Casimir bounds for Fe₉ as a 9-site fragment of the face-centred cubic lattice

All 9 sites are Fe³⁺ (s = 5/2). H = Σ J Sᵢ·Sⱼ over 16 bonds (model values, cm⁻¹):
J = 50 on 3–6, 3–8, 4–6, 4–7, 4–8, 4–9, 5–7, 5–9, 6–8, 7–9
J = 30 on 6–7, 8–9
J = 10 on 1–3, 2–5, 3–4, 4–5
Bound E₀, the lowest of its 1.0×10⁷ energies, by splitting H into solvable pieces.

Bounds are rounded outwards (lower ones down, upper ones up). Gaps, the slack and its shares come from the printed numbers.

If H is a sum of pieces, E₀ is at least the sum of their lowest eigenvalues. S(A) sums the spins on the sites A, so S(A)² = Σ s(s+1) + 2Σ Sᵢ·Sⱼ. Two such spins of sizes a and b, coupled to c (written a ⊗ b → c), have S(A)·S(B) = [c(c+1) − a(a+1) − b(b+1)]/2. Images are under the 4 symmetries generated by (1 2)(3 5)(6 7)(8 9) and (6 8)(7 9).

Minimizing each bond, E₀ ≥ −4×10×(5/2)×(5/2 + 1) − 10×50×(5/2)×(5/2 + 1) − 2×30×(5/2)×(5/2 + 1) = −5250. That would need S₄·S(3,5…9) = −6×8.75 = −52.5, below its minimum −40.

A star is a site with some of its neighbours. A linear program shares the couplings among stars:
  10 S₃·S(1,4,6,8) ≥ −10×(5/2)×(10 + 1) = −275; likewise S₅·S(2,4,7,9)
  25 S₄·S(6,7,8,9) ≥ −25×(5/2)×(10 + 1) = −687.5
  15 S₆·S(3,4,7,8) ≥ −15×(5/2)×(10 + 1) = −412.5; likewise S₇·S(4,5,6,9), S₈·S(3,4,6,9) and S₉·S(4,5,7,8)
  10 S₆·S(3,4,8) ≥ −10×(5/2)×(15/2 + 1) = −212.5; likewise S₇·S(4,5,9), S₈·S(3,4,6) and S₉·S(4,5,7)
  15 S₃·S(6,8) ≥ −15×(5/2)×(5 + 1) = −225; likewise S₅·S(7,9)
Pairs in several pieces get their full J: 2×15 + 2×10 = 50 on 3–6, 6–8; 25 + 15 + 10 = 50 on 4–6; 2×15 = 30 on 6–7 (and pairs equivalent by symmetry). So E₀ ≥ −2×275 − 687.5 − 4×412.5 − 4×212.5 − 2×225 = −4187.5. No weights do better: ⟨Sᵢ·Sⱼ⟩ = −6.25 on 1–3, 2–5, 3–4, 4–5, 6–7, 8–9; −7.5 on 3–6, 3–8, 5–7, 5–9; −6.875 on 4–6, 4–7, 4–8, 4–9, 6–8, 7–9 obeys all such inequalities at this energy. But it makes S(3,4,6,8)² = 35 + 2×(−6.25 − 2×7.5 − 3×6.875) = −48.75, below its minimum 0.

Adding triangles and tetrahedra:
  10 S(3,4,6,8)² ≥ 0; likewise S(4,5,7,9)²
  15 S(3,6,8)² ≥ 15×(1/2)×(3/2) = 11.25; likewise S(5,7,9)²
  15 S(4,6,7)² ≥ 15×(1/2)×(3/2) = 11.25; likewise S(4,8,9)²
  10 S₁·S₃ ≥ −10×(5/2)×(5/2 + 1) = −87.5; likewise S₂·S₅
  −10 S₃·S₄ ≥ −10×(5/2)×(5/2) = −62.5; likewise S₄·S₅
Pairs in several pieces get their full J: 20 − 10 = 10 on 3–4; 30 + 20 = 50 on 3–6, 4–6, 6–8 (and pairs equivalent by symmetry). Subtract the squares' s(s+1) terms, 260×8.75 = 2275. So E₀ ≥ 2×11.25 + 2×11.25 − 2×87.5 − 2×62.5 − 2275 = −2530. Bicliques such as S(4,6)·S(3,7,8) gain nothing.

S(A)², S(B)² and S(A)·S(B) commute, so mixed pieces are solvable too, bonded or not:
  −14 S(3,6,8)·S(5,7,9) + 9.6 S(3,6,8)² + 9.6 S(5,7,9)² is least at 1/2 ⊗ 1/2 → 1: −14×0.25 + 9.6×0.75 + 9.6×0.75 = 10.9
  29.2 S₄·S(6,7,8,9) + 7 S(6,7,8,9)² is least at 5/2 ⊗ 5 → 5/2: 29.2×(−15) + 7×30 = −228
  14 S(6,7)·S(3,4,5) + 15 S(6,7)² + 2.8 S(3,4,5)² is least at 3 ⊗ 15/2 → 9/2: 14×(−25.5) + 15×12 + 2.8×63.75 = 1.5 [2 images]
  10 S₃·S(1,6,8) + 2 S(1,6,8)² is least at 5/2 ⊗ 11/2 → 3: 10×(−16.25) + 2×35.75 = −91 [2 images]
  6.8 S(3,4)·S(6,8) + 2 S(3,4)² + 5.1 S(6,8)² is least at 5 ⊗ 4 → 1: 6.8×(−24) + 2×30 + 5.1×20 = −1.2 [2 images]
  −4 S₁·S(6,8) + 1.3 S(6,8)² is least at 5/2 ⊗ 3 → 11/2: −4×7.5 + 1.3×12 = −14.4 [2 images]
  −5.2 S₄·S(3,5) + 1.4 S(3,5)² is least at 5/2 ⊗ 4 → 13/2: −5.2×10 + 1.4×20 = −24
Pairs in several pieces get their full J: 4 − 4 = 0 on 1–6; 2×5.6 + 4 − 5.2 = 10 on 3–4; 2×5.6 + 2.8 − 14 = 0 on 3–5; 19.2 + 14 + 10 + 6.8 = 50 on 3–6; 14 − 14 = 0 on 3–7, 6–9; 29.2 + 14 + 6.8 = 50 on 4–6; 30 + 14 − 14 = 30 on 6–7; 19.2 + 14 + 10.2 + 4 + 2.6 = 50 on 6–8 (and pairs equivalent by symmetry). Subtract the squares' s(s+1) terms, 210.8×8.75 = 1844.5. So E₀ ≥ 10.9 − 228 + 2×1.5 − 2×91 − 2×1.2 − 2×14.4 − 24 − 1844.5 = −2295.8.

Any state's mean energy bounds E₀ from above. A collinear state with 3, 4, 5 down frustrates 3–4, 4–5, 6–7, 6–8, 7–9, 8–9 and gives −8×312.5 − 2×62.5 + 2×62.5 + 2×187.5 + 2×312.5 = −1500. In a coupled state Sᵢ acts as gᵢS(A) (projection theorem), with g = 1 at first. Joining A to B adds the energy K times the product S(A)·S(B), where K = Σ J gᵢgⱼ over the bonds between them:
  Align S(1,2) to 5: g = 1/2.
  Align S(3,5) to 5: g = 1/2.
  Align S(6,9) to 5: g = 1/2.
  Align S(7,8) to 5: g = 1/2.
  S(6,9) with S(7,8), 5 ⊗ 5 → 6: product (42 − 30 − 30)/2 = −9, K = 2×30×(1/2)×(1/2) + 2×50×(1/2)×(1/2) = 40, energy −360; g scales by 1/2 and 1/2.
  S₄ with S(6,7,8,9), 5/2 ⊗ 6 → 7/2: product (15.75 − 8.75 − 42)/2 = −17.5, K = 4×50×(1/4) = 50, energy −875; g scales by (8.75 − 17.5)/15.75 = −5/9 and 14/9.
  S(3,5) with S(4,6,7,8,9), 5 ⊗ 7/2 → 3/2: product (3.75 − 30 − 15.75)/2 = −21, K = 2×10×(−5/9)×(1/2) + 4×50×(7/18)×(1/2) = 100/3, energy −700; g scales by (30 − 21)/3.75 = 12/5 and −7/5.
  S(1,2) with S(3…9), 5 ⊗ 3/2 → 7/2: product (15.75 − 30 − 3.75)/2 = −9, K = 2×10×(1/2)×(6/5) = 12, energy −108.
So E₀ ≤ −360 − 875 − 700 − 108 = −2043, with S = 7/2.

method | certified E₀ | relative gap to −2135.0
16 bonds | ≥ −5250.0 | 146%
+ 123 stars | ≥ −4187.5 | 96.1%
+ 12 triangles and tetrahedra | ≥ −2530.0 | 19%
+ 21 bicliques | ≥ −2530.0 | 19%
11 pieces as above | ≥ −2295.8 | 7.5%
best mixed pieces found (0.2 s) | ≥ −2275.2 | 6.6%
SDP, ⟨O†O⟩ ≥ 0 for O linear in the spins (14 moments, <0.1 s) | ≥ −2493.8 | 17%
SDP, O quadratic (216 moments, 0.2 s) | ≥ −2170.2 | 1.6%
collinear | ≤ −1500.0 | 30%
coupled | ≤ −2043.0 | 4.3%
matrix-product state (80 multiplets kept, S = 7/2, 3 s) | ≤ −2135.0 | 0

Uncertified ⟨Sᵢ·Sⱼ⟩, averaged over images, in the matrix-product state (coupled state in brackets): −6.46 (−5.40) on 1–3, 5.57 (5.83) on 3–4, −4.61 (−4.08) on 3–6, −4.14 (−4.38) on 4–6, −2.43 (−2.25) on 6–7, −2.22 (−2.25) on 6–8. The last split's slack, −2135 + 2295.8 = 160.8, divides among its pieces by how far their means in that state (from unrounded correlations) exceed their minima:
piece | mean | minimum | share with images
−14 S(3,6,8)·S(5,7,9) + 9.6 S(3,6,8)² + 9.6 S(5,7,9)² | 70 | 10.9 | 37%
14 S(6,7)·S(3,4,5) + 15 S(6,7)² + 2.8 S(3,4,5)² | 29 | 1.5 | 34%
29.2 S₄·S(6,7,8,9) + 7 S(6,7,8,9)² | −215 | −228 | 8%
6.8 S(3,4)·S(6,8) + 2 S(3,4)² + 5.1 S(6,8)² | 4.9 | −1.2 | 8%
−4 S₁·S(6,8) + 1.3 S(6,8)² | −9.1 | −14.4 | 7%
10 S₃·S(1,6,8) + 2 S(1,6,8)² | −87.0 | −91 | 5%
−5.2 S₄·S(3,5) + 1.4 S(3,5)² | −21.3 | −24 | 2%
Rounding makes the shares total 101%.